Thermal magnetization of the spin-½ Heisenberg ferromagnet in a field on the chain with third neighbours at T = 10

The infinite chain with third neighbours has a site at each integer. Sites that differ by 1 share a bond of type 1, and those that differ by 3 share a bond of type 2. Each site has Pauli matrices σ = (X, Y, Z), and H is the sum of −σᵢ·σⱼ over bonds of type 1, −2 σᵢ·σⱼ over bonds of type 2 and −4 Zᵢ over sites. Bound ⟨Z₁⟩, where spin 1 is on the site at 0, in any equilibrium state at temperature T = 10 that has all of H's symmetries.

Bounds are rounded outwards (lower ones down, upper ones up), unless marked "about". Gaps come from the printed numbers.

In equilibrium no local operator a can lower the free energy, which gives the energy–entropy balance ⟨a†[H,a]⟩/T ≥ ⟨a†a⟩ ln(⟨a†a⟩/⟨aa†⟩). The right side is convex, and so at least its tangent (1 + t)⟨a†a⟩ − c⟨aa†⟩ whenever c ≥ eᵗ.

Let spins 2, 3, 4, 5, 6, 7 and 8 be those at positions 3, 1, −1, −3, 4, 2 and 6. Then [H, X₁] = 2iZ₁Y₃ + 2iZ₁Y₄ − 2iY₁Z₃ − 2iY₁Z₄ + 4iZ₁Y₂ + 4iZ₁Y₅ − 4iY₁Z₂ − 4iY₁Z₅ − 8iY₁ and [H, Z₁] = 2iY₁X₃ + 2iY₁X₄ − 2iX₁Y₃ − 2iX₁Y₄ + 4iY₁X₂ + 4iY₁X₅ − 4iX₁Y₂ − 4iX₁Y₅, and so on. Symmetry, with complex conjugation, reduces the averages needed below to m₁ = ⟨Z₁⟩, m₂ = ⟨X₁X₂⟩, m₃ = ⟨Z₁Z₂⟩, m₄ = ⟨X₁X₃⟩, m₅ = ⟨Z₁Z₃⟩, m₆ = ⟨Z₂Z₄⟩, m₇ = ⟨Z₂Z₃⟩ and m₈ = ⟨Z₂Z₅⟩. Each inequality is scaled to whole numbers.

For a lower bound:
a = X₂ + iY₂ has ⟨a†a⟩ = 2 − 2m₁, ⟨aa†⟩ = 2 + 2m₁ and ⟨a†[H,a]⟩ = −16 − 8m₁ + 16m₂ + 16m₃ + 8m₄ + 8m₅, and with t = 0, c = 1 gives −2 + 4m₁ + 2m₂ + 2m₃ + m₄ + m₅ ≥ 0.
a = X₂ − X₁ + iY₁Z₂ − iZ₁Y₂ has ⟨a†a⟩ = 4 + 4m₃, ⟨aa†⟩ = 4 − 8m₂ − 4m₃ and ⟨a†[H,a]⟩ = 32 + 64m₁ + 32m₂ + 48m₃ + 32m₄ + 16m₅ + 8m₆ + 8m₇ + 16m₈, and with t = 3/2, c = 9/2 gives 14 + 8m₁ − 41m₂ − 29m₃ + 4m₄ + 2m₅ + m₆ + m₇ + 2m₈ ≥ 0.
The positive operator (1 − X₁X₃)(1 − Y₁Y₃) gives 1 − 2m₄ − m₅ ≥ 0.
Added with weights 20, 1, 12, these make −14 + 88m₁ − m₂ + 11m₃ + 10m₅ + m₆ + m₇ + 2m₈ ≥ 0. As no m exceeds 1 in size, m₁ ≥ −3/22, about −0.136.

For an upper bound:
a = X₂ − iY₂ has ⟨a†a⟩ = 2 + 2m₁, ⟨aa†⟩ = 2 − 2m₁ and ⟨a†[H,a]⟩ = 16 + 40m₁ + 16m₂ + 16m₃ + 8m₄ + 8m₅, and with t = 2, c = 15/2 gives 53 − 85m₁ + 8m₂ + 8m₃ + 4m₄ + 4m₅ ≥ 0.
The positive operator (1 − X₁X₂)(1 − Y₁Y₂) gives 1 − 2m₂ − m₃ ≥ 0.
The positive operator (1 − X₁X₃)(1 − Y₁Y₃) gives 1 − 2m₄ − m₅ ≥ 0.
Added with weights 1, 4, 2, these make 59 − 85m₁ + 4m₃ + 2m₅ ≥ 0. As no m exceeds 1 in size, m₁ ≤ 13/17, about 0.765.

Imposing this for every a on k connected sites, at 12 equally spaced t up to ±1.375, with stationarity and positive density matrices on k + 1 sites, is a semidefinite program. Gaps are relative to a 14-site cluster's uncertified 0.58.
k | shapes of k sites | unknown averages | m₁ ≥ | m₁ ≤ | gap | time
1 | 1 | 5 | −0.198 | 0.827 | 177% | 0.4 s
2 | 2 | 25 | 0.302 | 0.712 | 71% | 0.4 s
3 | 4 | 171 | 0.429 | 0.674 | 42% | 10 s

At k = 3, the range is [−1.000, 1.000] without the balance inequalities, [0.401, 1.000] with only the negative t, [0.281, 0.675] with only the positive t, and [0.408, 0.694] with four t up to ±1.125. Leaving out stationarity gives [0.427, 0.675]. At other temperatures, with the t spaced to suit, it is [0.106, 0.124] at T = 40, [0.220, 0.299] at T = 20, [0.730, 0.951] at T = 5 and [0.937, 0.999] at T = 5/2.